Delsarte–Yudin bounds for 112 particles on the sphere S³ with the Riesz repulsion 1/√r

N = 112 classical particles lie on the unit sphere in ℝ⁴, and r is the chord between two. The energy E sums 1/√r over all 6216 pairs, and E₀ is its minimum.

Bounds are rounded outwards (lower ones down, upper ones up). Gaps come from the printed bounds.

With t = x·y = 1 − r²/2, a pair has f(t) = 1/(2 − 2t)^(1/4). The zonal polynomials of S³ are P₁ = t, P₂ = (4t² − 1)/3, P₃ = 2t³ − t, P₄ = (16t⁴ − 12t² + 1)/5, P₅ = (16t⁵ − 16t³ + 3t)/3, P₆ = (64t⁶ − 80t⁴ + 24t² − 1)/7, … By the addition theorem, each structure factor S_k = 1 + (1/56) Σ_pairs P_k(t) is a sum of squares. For h = Σ c_k P_k,
E = 6272 c₀ − 56 h(1) + Σ_pairs (f − h) + 56 Σ_(k≥1) c_k S_k,
so E₀ ≥ 6272 c₀ − 56 h(1) if h ≤ f and c₁, c₂, … ≥ 0.

Where should h touch f? The uniform moments are ⟨t^j⟩ = 0, 1/4, 0, 1/8, 0, 5/64, 0, 7/128, 0, … If S₁ to S_m vanished, a particle's 111 partners would have Σ t^j = 112⟨t^j⟩ − 1 = −1, 27, −1, 13, −1, 31/4, −1, 41/8, −1, … up to j = m. Rule m, the Gauss or Radau quadrature for these sums, puts w partners at each root t of a polynomial. As f's derivatives are nonnegative, its Hermite interpolant there is an h ≤ f. Each has c_k ≥ 0, and proves E₀ ≥ 56 Σ w f. The last column is the rule's own 1 + Σ w P_(m+1)(t), which no real configuration can make negative. The table skips some m, and its entries are calculated from the unrounded t and w.
m | polynomial | t (w) | f(t) | lower bound | S_(m+1)
1 | 111t + 1 | −0.009 (111) | 0.8390 | 5215 | −36
2 | (t + 1)(55t − 13) | −1 (22.03), 0.236 (88.97) | 0.7071, 0.8995 | 5354 | −40
3 | 107t² + 3t − 26 | −0.507 (54.94), 0.479 (56.06) | 0.7589, 0.9898 | 5442.4 | −21
4 | (t + 1)(78t² − 23t − 13) | −1 (7.8), −0.287 (61.3), 0.581 (41.9) | 0.7071, 0.7896, 1.045 | 5472.4 | −22
5 | 98t³ + 6t² − 47t − 1 | −0.713 (27.15), −0.021 (54.84), 0.673 (29.01) | 0.7350, 0.8365, 1.112 | 5493.4 | −13
7 | 328t⁴ + 40t³ − 231t² − 15t + 18 | −0.816 (14.72), −0.332 (38.86), 0.267 (39.94), 0.759 (17.48) | 0.7244, 0.7827, 0.9087, 1.201 | 5508.02 | −8.7
8 | (t + 1)(240t⁴ − 56t³ − 144t² + 21t + 9) | −1 (1.9), −0.697 (21.47), −0.198 (38.53), 0.348 (34.31), 0.780 (14.79) | 0.7071, 0.7368, 0.8038, 0.9360, 1.228 | 5510.41 | −7.8
9 | 304t⁵ + 80t⁴ − 272t³ − 48t² + 45t + 3 | −0.875 (8.4), −0.534 (25.56), −0.064 (35.27), 0.416 (28.87), 0.794 (12.9) | 0.7186, 0.7556, 0.8280, 0.9620, 1.248 | 5511.675 | −3.8
10 | (t + 1)(24t⁵ − 20t³ + 3t) | −1 (1), −0.798 (12.28), −0.443 (26.39), 0 (32.67), 0.443 (26.39), 0.798 (12.28) | 0.7071, 0.7262, 0.7672, 0.8409, 0.9733, 1.255 | 5511.984 | 0
The rule for m = 11 is the same. Rule 10 has S₁₂ = 11, S₁₃ = 0, S₁₄ = −4.1, S₁₅ = 0, S₁₆ = 1.7.

For an explicit h of degree 5, round the nodes to −0.7, −0.7, 0, 0, 0.7, 0.7 (doubled where h is tangent). Calculated unrounded and shown to 5 decimals, f's divided differences are
order 0: 0.73643, 0.73643, 0.8409, 0.8409, 1.13622, 1.13622
order 1: 0.1083, 0.14924, 0.21022, 0.42189, 0.94685
order 2: 0.05849, 0.08712, 0.30238, 0.74994
order 3: 0.0409, 0.15376, 0.63937
order 4: 0.08061, 0.34687
order 5: 0.19018
h = 0.73643 + 0.1083(t + 0.7) + 0.05849(t + 0.7)² + 0.0409(t + 0.7)²t + 0.08061(t + 0.7)²t² + 0.19018(t + 0.7)²t²(t − 0.7)
= 0.8409 + 0.21022t + 0.09002t² + 0.06057t³ + 0.21374t⁴ + 0.19018t⁵
= 0.89012 + 0.29994 P₁ + 0.18774 P₂ + 0.12538 P₃ + 0.06679 P₄ + 0.03566 P₅.
Here f − h = (t + 0.7)²t²(t − 0.7)² f⁽⁶⁾(ξ)/720 ≥ 0, h(1) = 1.60563 and E₀ ≥ 5492.

Rule 10 violates S₁₄ ≥ 0. Linear programs go further, with h ≤ f proved in interval arithmetic.
degree | k > 10 held at S_k ≈ 0 | nearest shells t (w) with w ≥ 0.01, uncertified | lower bound | next S_k ≤ −0.002 (k ≤ 30) | seconds
14 | 14 | 0.042 (27.88), 0.451 (25.31), 0.799 (12.14) | 5512.033 | S₁₅ = −3.0 | 0.05
15 | 13, 14, 15 | 0.097 (20.7), 0.458 (24.29), 0.8 (12.04) | 5512.060 | S₁₆ = −3.6 | 0.05
16 | 13, 14, 15, 16 | 0.193 (13.77), 0.471 (22.14), 0.801 (11.91) | 5512.096 | S₁₇ = −2.8 | 0.06
17 | 13, 14, 15, 16, 17 | 0.266 (12.61), 0.484 (19.61), 0.801 (11.8) | 5512.119 | S₁₈ = −1.3 | 0.06
30 | 13, 14, 15, 16, 17, 18, 21, 22, 25, 26, 27, 28 | 0.297 (12.65), 0.49 (18.14), 0.801 (11.76) | 5512.127 | – | 0.09

The best of 1000 numerical descents has, numerically, 58 kinds of site, with t from −0.999 to 0.842. Its verified energy gives 5512.127 ≤ E₀ ≤ 5512.353. Random positions average 5590.09, so the correlation energy (the amount that the upper bound saves) is 77.74. Relative to the correlation energy, the gap is 382% at degree 1, 204% at 2, 90% at 3, 51% at 4, 24% at 5, 5.6% at 7, 2.5% at 8, 0.87% at 9, 0.47% at 10, 0.41% at 14, 0.38% at 15, 0.33% at 16, 0.30% at 17 and 0.29% at 30.

Of the remaining gap of 0.226, Σ (f − h) supplies 46.4% (all shares are uncertified, and from unrounded values). Here the trial's pairs are assigned to the relaxed optimum's nearest shell in t, for the first 7 of 12:
r | partners, relaxed | partners, trial | share of gap
0.630 | 11.8 | 11.91 | 42.1%
1.010 | 18.1 | 18.52 | 3.8%
1.185 | 12.7 | 12.59 | 0.4%
1.421 | 24.3 | 20.82 | 0.1%
1.504 | 3.92 | 7.8 | under 0.1%
1.625 | 10.9 | 10.46 | under 0.1%
1.738 | 15.8 | 13.59 | under 0.1%
The S_k supply 53.6%, with 18.2% from those that the next table leaves out. Forbidding P_k at degree 30 adds the last column to the relative gap. A 0 means zero within the solvers' tolerance.
k | c_k | relaxed S_k | trial S_k | share of gap | loss
1 | 0.313 | 0 | 4.1×10⁻⁸ | under 0.1% | 1100%
2 | 0.216 | 0 | 0.00011 | 0.6% | 324%
8 | 0.0163 | 0 | 0.017 | 7.1% | 4.8%
9 | 0.00674 | 0 | 0.058 | 9.7% | 1.7%
10 | 0.00177 | 0 | 0.27 | 11.8% | 0.18%
11 | 0 | 2.4 | 2.6 | 0% | 0
12 | 0 | 6.7 | 5.5 | 0% | 0
13 | 0.000577 | 0 | 0.43 | 6.2% | 0.041%

No slack term can exceed the gap, so a ground state has every r ≥ 0.26 (by interval bounds on the last f − h; the trial's least is 0.562) and S₁ ≤ 0.226/(56c₁) ≤ 0.013, or |Σx| ≤ 1.3.